Enclosing the natural occupation numbers of CuBr

CuBr has a bond of 2.23 Å, with z pointing from Cu to Br. Ĥ is the Coulomb Hamiltonian of 6 electrons (58 more are frozen) in 11 orbitals: 14σ² 7π⁴ of Hartree–Fock (RHF) in def2-TZVP, and the span of their 8 most occupied MP2 natural virtuals. Its rounded integrals define a finite-basis problem, not the continuum one. Energies are in mEh, with totals counted from E(RHF) = −4211.408 Eh. The Fock levels are 14σ −387 (81% on Br), 7π −359 (98% on Br), 15σ 395, 8π 523, 16σ 632, 3δ 649 and 9π 674. Percentages are uncertified weights of orbitals on atoms and, below, of vectors in excitations i → a of the RHF determinant (only the largest are listed).

ψ is the lowest of 2345 ¹A₁ states (in C₂v), and n₁ ≥ … ≥ n₁₁ are the eigenvalues of its spin-summed one-electron density matrix. Given sharp floors L under its energy and β under the next level, bound them from the energies E and occupations of trial states φ: configuration interaction truncated by excitation rank. Bounds are rounded outwards. Widths are taken from the printed bounds; other table entries, intermediate steps and diagnostics use unrounded values.

As an exception, sums of occupations come from their rounded bounds. The margin (±) from Weyl's inequality is rounded up.

The second ¹A₁ level (78% 14σ → 15σ), rounded down, is β = 432. A verified Cholesky factorization of Ĥ − β plus a rank-one term proves that only ψ lies below it (this step needs the whole matrix, and is not timed below). A converged Temple bound gives L ≈ −98.289. By Eckart, the angle between φ and ψ has sin²θ ≤ (E − L)/(β − L). Half of any orbital's occupation is a probability, sin²α, and no measurement separates two states by more than their angle, so α moves by at most θ. By min–max this holds for each n_k.

CISD lies 3.4561 above L, so θ ≤ arcsin √(3.4561/530.289) ≈ 0.08082. Its n₄ = 0.0171 has α = 0.0925, so ψ's lies between 2 sin²(0.0925 − θ) and 2 sin²(0.0925 + θ), in [0.0002, 0.0595]. Its n₃ = 1.9650 has α = 1.4382, so ψ's lies between 2 sin²(1.4382 − θ) and 2 sin²(1.4382 + θ), in [1.910, 1.995]. Weyl's inequality with the trace distance gives only n₄ = 0.0171 ± 0.162, which does not even prove it positive. The last column divides by the uncertified true n₄ = 0.0193.
φ | dimension | ms to find φ | E − L | θ ≤ | true θ (uncertified) | n₃ of φ | of ψ | n₄ of φ | of ψ | width/n₄
RHF | 1 | <0.1 | 98.3 | 0.446 | 0.24 | 2 | [1.629, 2] | 0 | [0, 0.371] | 19
CISD | 93 | 0.6 | 3.46 | 0.0809 | 0.035 | 1.9650 | [1.910, 1.995] | 0.0171 | [0.0002, 0.0595] | 3.1
CISDT | 446 | 9 | 3.24 | 0.0782 | 0.034 | 1.9648 | [1.912, 1.994] | 0.0172 | [0.0004, 0.0581] | 3.0
CISDTQ | 1265 | 210 | 0.0310 | 0.00765 | 0.0028 | 1.9612 | [1.9569, 1.9654] | 0.0192 | [0.0163, 0.0224] | 0.32
CISDTQ5 | 2027 | 920 | 0.0186 | 0.00593 | 0.0021 | 1.9612 | [1.9578, 1.9645] | 0.0193 | [0.0170, 0.0217] | 0.24

With CISDTQ5's θ ≤ 0.00593:
occupation | φ's natural orbital | in φ | α | in ψ
n₁ | 100% 14σ | 1.9640 | 1.4361 | [1.9607, 1.9671]
n₂, n₃ | 100% 7π | 1.9612 | 1.4311 | [1.9578, 1.9645]
n₄ | 56% 15σ | 0.0193 | 0.0983 | [0.0170, 0.0217]
n₅, n₆ | 83% 8π | 0.0181 | 0.0954 | [0.0159, 0.0205]
n₇, n₈ | 100% 3δ | 0.0171 | 0.0927 | [0.0150, 0.0194]
n₉ | 56% 16σ | 0.0084 | 0.0649 | [0.0069, 0.0101]
n₁₀, n₁₁ | 83% 9π | 0.0077 | 0.0622 | [0.0063, 0.0093]

The weak occupations, from n₄ on, add up to [0.098, 0.131], while 6 less the others gives [0.103, 0.124]. Between 0.02 and 1.98, a common rule for choosing active orbitals, lie n₁ to n₃, and n₄, n₅ and n₆ remain undecided. Lowering L by 0.1 would widen n₄ to [0.013, 0.026], by 1 to [0.005, 0.041] and by 10 to [0, 0.109].

Varying Cu–Br, with new orbitals, CISDTQ5 gives:
Cu–Br | E − L | β − L | θ ≤ | n₃ of φ | of ψ | n₄ of φ | of ψ
2.00 Å | 0.0143 | 541 | 0.00515 | 1.9630 (7π) | [1.9602, 1.9658] | 0.0177 (8π) | [0.0158, 0.0198]
2.23 Å | 0.0186 | 530 | 0.00593 | 1.9612 (7π) | [1.9578, 1.9645] | 0.0193 (15σ) | [0.0170, 0.0217]
2.50 Å | 0.0225 | 480 | 0.00685 | 1.9585 (14σ) | [1.9544, 1.9623] | 0.0223 (15σ) | [0.0195, 0.0253]
2.70 Å | 0.0241 | 439 | 0.00741 | 1.9551 (14σ) | [1.9506, 1.9595] | 0.0244 (15σ) | [0.0212, 0.0278]